18 free fermions in a polyomino of 13 squares

A · · · ·
B C · · ·
D E F G H
I J K L ·
M · · · ·

A to M are unit squares. Spinless fermions fill the lowest 18 levels λₙ of the continuum −∇² in their union, which has hard walls. Bound each level and the total energy. Which level is sin πx sin πy?

Bounds are rounded outwards (lower ones down, upper ones up). Gaps and percentages come from the printed bounds.

With area 13, the Li–Yau bound on the sum is 2π×18²/13 ≥ 156.5. Cutting the region into rectangles, and freeing each side that isn't entirely wall, lowers every level. A rectangle's levels are π² times the sum of (half-waves/length)² along x and y:

piece | size | hard on | levels/π²
A | 1×1 | left, right, top | 1 + (1/2)² = 5/4; too high: 1 + (3/2)² = 13/4
BCDEIJ | 2×3 | left | (1/4)² + 0 = 1/16; (1/4)² + (1/3)² = 25/144; (1/4)² + (2/3)² = 73/144; (3/4)² + 0 = 9/16; (3/4)² + (1/3)² = 97/144; (3/4)² + (2/3)² = 145/144; (1/4)² + 1 = 17/16; (3/4)² + 1 = 25/16; (5/4)² + 0 = 25/16; (5/4)² + (1/3)² = 241/144; too high: (1/4)² + (4/3)² = 265/144
FGKL | 2×2 | bottom, top | 0 + (1/2)² = 1/4; (1/2)² + (1/2)² = 1/2; 0 + 1 = 1; (1/2)² + 1 = 5/4; 1 + (1/2)² = 5/4; too high: 1 + 1 = 2
H | 1×1 | right, bottom, top | (1/2)² + 1 = 5/4; too high: (3/2)² + 1 = 13/4
M | 1×1 | left, right, bottom | 1 + (1/2)² = 5/4; too high: 1 + (3/2)² = 13/4

Hard partitions raise every level:

piece | size | levels/π²
A, H, M | 1×1 | 1 + 1 = 2; too high: 1 + 2² = 5
BC | 2×1 | (1/2)² + 1 = 5/4; 1 + 1 = 2; too high: (3/2)² + 1 = 13/4
DEFGIJKL | 4×2 | (1/4)² + (1/2)² = 5/16; (1/2)² + (1/2)² = 1/2; (3/4)² + (1/2)² = 13/16; (1/4)² + 1 = 17/16; (1/2)² + 1 = 5/4; 1 + (1/2)² = 5/4; (3/4)² + 1 = 25/16; (5/4)² + (1/2)² = 29/16; 1 + 1 = 2; (1/4)² + (3/2)² = 37/16; (1/2)² + (3/2)² = 5/2; (3/2)² + (1/2)² = 5/2; (5/4)² + 1 = 41/16; too high: (3/4)² + (3/2)² = 45/16

Crouzeix–Raviart levels μₙ on triangles of diameter at most h give 1/λₙ ≤ 1/μₙ + (0.1893h)² (Liu). This proves λ₂₀ ≥ 25.7, which lets the Lehmann–Goerisch method turn 19 piecewise polynomial Ritz functions into lower bounds. Level by level, there are four lower bounds and two upper ones:

n | ≥ cut | ≥ enclosing 5×5 box | ≥ Liu | ≥ Lehmann | ≤ Ritz | ≤ partitioned
1 | 0.61 | 0.78 | 2.46 | 2.4829 | 2.4830 | 3.09
2 | 1.71 | 1.97 | 4.08 | 4.1127 | 4.1128 | 4.94
3 | 2.46 | 1.97 | 5.86 | 5.9230 | 5.9231 | 8.02
4 | 4.93 | 3.15 | 7.20 | 7.2918 | 7.2919 | 10.49
5 | 5.00 | 3.94 | 9.36 | 9.4912 | 9.4914 | 12.34
6 | 5.55 | 3.94 | 10.62 | 10.7710 | 10.7711 | 12.34
7 | 6.64 | 5.13 | 11.04 | 11.1850 | 11.1851 | 12.34
8 | 9.86 | 5.13 | 11.63 | 11.7689 | 11.7691 | 15.43
9 | 9.93 | 6.71 | 13.15 | 13.3295 | 13.3296 | 17.89
10 | 10.48 | 6.71 | 14.18 | 14.3744 | 14.3746 | 19.74
11 | 12.33 | 7.10 | 14.98 | 15.2217 | 15.2218 | 19.74
12 | 12.33 | 7.89 | 16.48 | 16.7510 | 16.7512 | 19.74
13 | 12.33 | 7.89 | 17.78 | 18.0795 | 18.0800 | 19.74
14 | 12.33 | 9.86 | 19.09 | 19.4540 | 19.4545 | 19.74
15 | 12.33 | 9.86 | 19.35 | 19.7391 | 19.7393 | 22.83
16 | 15.42 | 10.26 | 21.99 | 22.4645 | 22.4688 | 24.68
17 | 15.42 | 10.26 | 22.87 | 23.3883 | 23.3926 | 24.68
18 | 16.51 | 11.44 | 23.01 | 23.4529 | 23.4607 | 25.30

Below, bracketing sums the cut and partitioned columns, and the finer Liu row and the last row sum theirs. The other rows are separate runs. Rows with a polynomial degree use Lehmann–Goerisch and Ritz, on meshes that are plain or graded towards the re-entrant corners. Liu's totals are compared with the last upper bound.

method | size | total ≥ | total ≤ | gap/upper | time
bracketing | 5 and 5 pieces | 166 | 294 | 44% | –
Liu, h = 0.50 | 292 edges | 198.7 | – | 20% | 60 ms
Liu, h = 0.13 | 4912 edges | 245.1 | – | 1.7% | 0.9 s
degree 2 | 85 functions | no bound, as Ritz value 19 is 28.88 | 274.9 | – | 8 ms
degree 3 | 205 functions | 234 | 252 | 7.1% | 30 ms
degree 3, graded | 613 functions | 240.2 | 250.3 | 4.0% | 70 ms
degree 5, graded | 2921 functions | 249.281 | 249.301 | 0.0080% | 0.3 s

The function sin πx sin πy vanishes on every grid line, so 2π² = 19.739… is an exact level. Only the enclosure of λ₁₅ contains it, so it is that level, and simple. It has 13 nodal domains, where Courant's theorem allows 15.